Ground-state positivity for a cluster–Ising model on a triangle with three tails

Each site has a spin ½ with Pauli matrices X, Y, Z, and a string is a product of these. Without a trial state, bound ⟨O⟩ from below in every ground state, for
  (a) H = −3X₁Z₂Z₃Z₄ − 3Z₁X₂Z₃Z₅ − 3Z₁Z₂X₃Z₆ − 2Z₁X₄ − 2Z₂X₅ − 2Z₃X₆ + Z₁Z₂ + Z₁Z₃ − 3Z₁Z₄ + Z₂Z₃ − 3Z₂Z₅ − 3Z₃Z₆
    O = Z₃Z₆
  (b) H = −X₁Z₂Z₃Z₄ − Z₁X₂Z₃Z₅ − Z₁Z₂X₃Z₆ − Z₁X₄ − Z₂X₅ − Z₃X₆ + 3Z₁Z₂ + 3Z₁Z₃ + 3Z₁Z₄ + 3Z₂Z₃ + 3Z₂Z₅ + 3Z₃Z₆
    O = −Z₂Z₅

Lower bounds are rounded down. Percentages come from the rounded numbers as printed.

(a) No operator A can lower a ground state's energy E₀, so ⟨A†[H, A]⟩ = ⟨A†(H − E₀)A⟩ ≥ 0. Write Re for the Hermitian part. A commutator with H has mean 0 in any eigenstate. Take
  A₁ = 4Y₆ − 8iZ₃X₆ + iZ₁Z₂X₃X₆
    [H, A₁] = 24iZ₁Z₂X₃X₆ − 42Y₆ − 16iZ₃Z₆ + 4Z₁Z₂Y₃ − 2Z₂Y₃X₆ − 2Z₁Y₃X₆ + 24iZ₃X₆
    Re(A₁†[H, A₁]) = −336 + 54Z₁Z₂X₃Z₆ + 68Z₃X₆ + 32Z₁Z₂Y₃Y₆ − 2Z₁Z₃ − 2Z₂Z₃ + 432Z₃Z₆ + 32Z₁Z₂X₃X₆ − 16Z₂X₃ − 16Z₁X₃
  i[H, Z₁Z₂Y₃]/2 = 3Z₃Z₆ − 2Z₁Z₂X₃X₆ + Z₂X₃ + Z₁X₃ − 3Z₁Z₂X₃Z₆, whose mean is 0
Let W = Re(A₁†[H, A₁]) + 16(i[H, Z₁Z₂Y₃]/2), and compare it with O term by term:
operator | coefficient in W | in 480·O
Z₃Z₆ | 432 + 16·3 = 480 | 480
Z₁Z₂X₃Z₆ | 54 + 16·(−3) = 6 | 0
Z₃X₆ | 68 | 0
Z₁Z₂Y₃Y₆ | 32 | 0
Z₁Z₃ | −2 | 0
Z₂Z₃ | −2 | 0
Z₁Z₂X₃X₆ | 32 + 16·(−2) = 0 | 0
Z₂X₃ | −16 + 16 = 0 | 0
Z₁X₃ | −16 + 16 = 0 | 0
1 | −336 | 0
So 480·O = W + 336 − 6Z₁Z₂X₃Z₆ − 68Z₃X₆ − 32Z₁Z₂Y₃Y₆ + 2Z₁Z₃ + 2Z₂Z₃. As ⟨W⟩ ≥ 0 and no string's mean exceeds 1 in size, ⟨O⟩ ≥ (336 − 6 − 68 − 32 − 2 − 2)/480 = 113/240 ≥ 0.4708.

Numerically (uncertified) the mean is 0.528, of which the bound proves 89%.

(b) Take
  A₁ = 8Y₅ + 10iZ₂X₅ + iZ₁X₂Z₃X₅ − iZ₂Z₅
    [H, A₁] = 16iZ₁X₂Z₃X₅ − 56Y₅ + 4Z₁Y₂Z₃ − 16iZ₂Z₅ − 6Y₂Z₃X₅ − 6Z₁Y₂X₅ − 48iZ₂X₅
    Re(A₁†[H, A₁]) = −896 + 76Z₁X₂Z₃Z₅ + 64Z₁Y₂Z₃Y₅ + 76Z₂X₅ − 6Z₁Z₂ − 6Z₂Z₃ − 944Z₂Z₅ − 40Z₁X₂Z₃X₅ + 60X₂Z₃ + 60Z₁X₂
  i[H, Z₁Y₂Z₃]/2 = Z₂Z₅ − Z₁X₂Z₃X₅ + 3X₂Z₃ + 3Z₁X₂ + 3Z₁X₂Z₃Z₅, whose mean is 0
  i[H, Y₅]/2 = −Z₁X₂Z₃X₅ + Z₂Z₅ + 3Z₂X₅, whose mean is 0
Let W = Re(A₁†[H, A₁]) − 20(i[H, Z₁Y₂Z₃]/2) − 25(i[H, Y₅]/2):
operator | in W | in 989·O
Z₂Z₅ | −944 − 20 − 25 = −989 | −989
Z₁X₂Z₃Z₅ | 76 − 20·3 = 16 | 0
Z₁Y₂Z₃Y₅ | 64 | 0
Z₂X₅ | 76 − 25·3 = 1 | 0
Z₁Z₂ | −6 | 0
Z₂Z₃ | −6 | 0
Z₁X₂Z₃X₅ | −40 − 20·(−1) − 25·(−1) = 5 | 0
X₂Z₃ | 60 − 20·3 = 0 | 0
Z₁X₂ | 60 − 20·3 = 0 | 0
1 | −896 | 0
So 989·O = W + 896 − 16Z₁X₂Z₃Z₅ − 64Z₁Y₂Z₃Y₅ − Z₂X₅ + 6Z₁Z₂ + 6Z₂Z₃ − 5Z₁X₂Z₃X₅. Thus ⟨O⟩ ≥ (896 − 16 − 64 − 1 − 6 − 6 − 5)/989 = 798/989 ≥ 0.8068.

Numerically the mean is 0.866, of which the bound proves 93%.